First hole band in a continuum model of twisted bilayer MoTe₂ at 3°, with a 10 meV bias

Take a moiré period of 6.7 nm and a mass of 0.6 mₑ, rounded so that a wave p = (h, j), in reciprocal vectors 60° apart, costs 74|p|² = 74(h² + hj + j²) meV. Summing over g = (1, 0), (−1, 1), (0, −1), and with illustrative couplings, one valley's holes see −16 Σ cos(g·r + 145°) + 5 in layer 1 and −16 Σ cos(g·r − 145°) − 5 in layer 2. Tunnelling out of layer 2 multiplies by −24 Σ exp(iq·r), over q = (−1/3, −1/3), (2/3, −1/3), (−1/3, 2/3). Bloch vector k has p = k + G + K in layer 1 and k + G − K in layer 2, with K = (1/3, 1/3). G is any reciprocal vector. With bands E₁(k) ≤ E₂(k) ≤ …, bound the first one's width W and the gap Δ = min E₂ − max E₁, and test whether the band is topological.

Bounds not marked as approximate are rounded outwards (lower ones down, upper ones up), scaled squared distances up and margins down. Percentages and bounds on W and Δ come from the printed numbers.

The potential is at least −48.6 and the tunnelling at most 72 in norm, so H ≥ 74|p|² − 120.6. Using that on the waves beyond a cutoff, in the Schur complement, gives a lower matrix to set against Ritz's. At Γ and ±K, combine each wave with its turns by 120°, which takes (1, 0) to (−1, 1), and by 240°, weighted by 1, ωᵐ and ω²ᵐ, with ω = exp(2πi/3). H conserves this rotation index m, and the waves with |p|² ≤ 1/3 give these small matrices:

k | m | layer: diagonal entry | size of coupling | lowest level ≤ | with more waves
Γ | 0 | 1: 74/3 + 5 − 16 cos 145° ≈ 42.77; 2: 74/3 − 5 − 16 cos 145° ≈ 32.77 | 48 | −10.4 | [−12.1, −12.0]
Γ | 1 | 1: 74/3 + 5 − 16 cos 265° ≈ 31.06; 2: 74/3 − 5 − 16 cos 265° ≈ 21.06 | 24 | 1.6 | [−5.1, −5.0]
Γ | 2 | 1: 74/3 + 5 − 16 cos 25° ≈ 15.17; 2: 74/3 − 5 − 16 cos 25° ≈ 5.17 | 24 | −14.3 | [−15.7, −15.6]
K | 0 | 1: 74/3 + 5 − 16 cos 145° ≈ 42.77; 2: −5 | 24√3 | −29.0 | [−30.6, −30.5]
K | 1 | 1: 74/3 + 5 − 16 cos 25° ≈ 15.17 | – | 15.2 | [−0.9, −0.8]
K | 2 | 1: 74/3 + 5 − 16 cos 265° ≈ 31.06 | – | 31.1 | [9.3, 9.4]
−K | 0 | 1: 5; 2: 74/3 − 5 − 16 cos 145° ≈ 32.77 | 24√3 | −24.9 | [−26.6, −26.5]
−K | 1 | 2: 74/3 − 5 − 16 cos 25° ≈ 5.17 | – | 5.2 | [−8.3, −8.2]
−K | 2 | 2: 74/3 − 5 − 16 cos 265° ≈ 21.06 | – | 21.1 | [4.0, 4.1]

In the whole zone |k| ≤ 1/√3, and one lower matrix serves for all levels below 1 if the omitted waves lie higher:

waves | omitted waves at least | upper − lower for E₁ and E₂ at the corners
24 | 74(√(13/3) − 1/√3)² − 120.6 ≈ 47 | up to about 0.48
42 | 74(√(19/3) − 1/√3)² − 120.6 ≈ 158 | up to about 0.018
72 | 74(√(31/3) − 1/√3)² − 120.6 ≈ 394 | up to about 3.4×10⁻⁵

The rotations and a mirror with complex conjugation leave 1/6 of the zone, a triangle with corners Γ = (0, 0), K′ = (2/3, −1/3) and K = (1/3, 1/3) (K′ is equivalent to −K). Cut it into cells, and let μ ≤ E₁ be the lower matrix's least eigenvalue. For any point c, μ − 74|k − c|² is concave in k, so its least value at the corners bounds the whole cell. With rounded entries, four triangles give E₁ ≥ −32.7:

corners | μ there | c | 74 × squared distance to c | least difference
Γ, (1/3, −1/6), (1/6, 1/6) | −15.7, −23.8, −26.2 | (0.22, 0.06) | 4.9, 2.9, 0.7 | −26.9
(1/6, 1/6), (1/3, −1/6), K | −26.2, −23.8, −30.6 | (0.33, 0.18) | 2.2, 8.9, 1.8 | −32.7
(1/3, −1/6), (1/2, 0), K | −23.8, −27.8, −30.6 | (0.33, 0.18) | 8.9, 2.3, 1.8 | −32.7
(1/3, −1/6), K′, (1/2, 0) | −23.8, −26.6, −27.8 | (0.57, −0.13) | 4.9, 2.3, 1.0 | −28.9

From above, freeze each cell's lowest state at its centre. Its energy is convex in k, so the corners prove E₁ ≤ −13.2:

corners | frozen state's energy there
Γ, (1/6, −1/12), (1/6, 1/6) | −13.2, −17.6, −24.3
(1/6, −1/12), (1/3, −1/6), (1/6, 1/6) | −18.4, −21.5, −22.8
(1/6, 1/6), (1/3, −1/6), K | −25.7, −17.3, −28.7
(1/3, −1/6), K′, K | −21.3, −20.4, −21.9

E₂ is bounded from below like E₁, after adding to the lower matrix a large multiple of the projector on the centre's lowest state, which has rank one. Conversely, E₁ ≤ −30.565 at K, E₁ ≥ −15.662 at Γ and E₂ ≤ −12.060 at Γ, so Δ ≤ 3.602 and W ≥ 14.903. The slack is the distance to that, as a share of it. Now bisect the worst cell repeatedly, each half keeping its parent's bound if that is better. Here the corner values and distances aren't rounded.

triangles, at most | min E₁ ≥ | max E₁ ≤ | min E₂ ≥ | W ≤ | slack | time
4 | −32.5 | −13.2 | −16.0 | 19.3 | 30% | 0.4 s
16 | −30.575 | −15.659 | −12.993 | 14.916 | 0.087% | 1.0 s
64 | −30.575 | −15.659 | −12.061 | 14.916 | 0.087% | 2.5 s

So 14.903 ≤ W ≤ 14.916 and 3.598 ≤ Δ ≤ 3.602 meV. The band is isolated, with Δ/W ≥ 0.24, and has m = 2, 0 and 0 at Γ, K and −K. Up to sign, their sum is the Chern number modulo 3, so it isn't zero.

As the bias (half of which is added to layer 1, and half taken from the last layer) varies from its 10 meV, these are the lowest state's m and the least margin by which it lies below the next:

bias | Γ | K | −K
0 | 2, by 3.2 | 0, by 23 | 0, by 23
5 | 2, by 3.3 | 0, by 26 | 0, by 21
15 | 2, by 4.0 | 0, by 32 | 0, by 15
40 | 2, by 7.5 | 0, by 47 | 0, by 4.3
80 | 2, by 12 | 0, by 63 | 1, by 7.2

So bands 1 and 2 touch at −K between 40 and 80.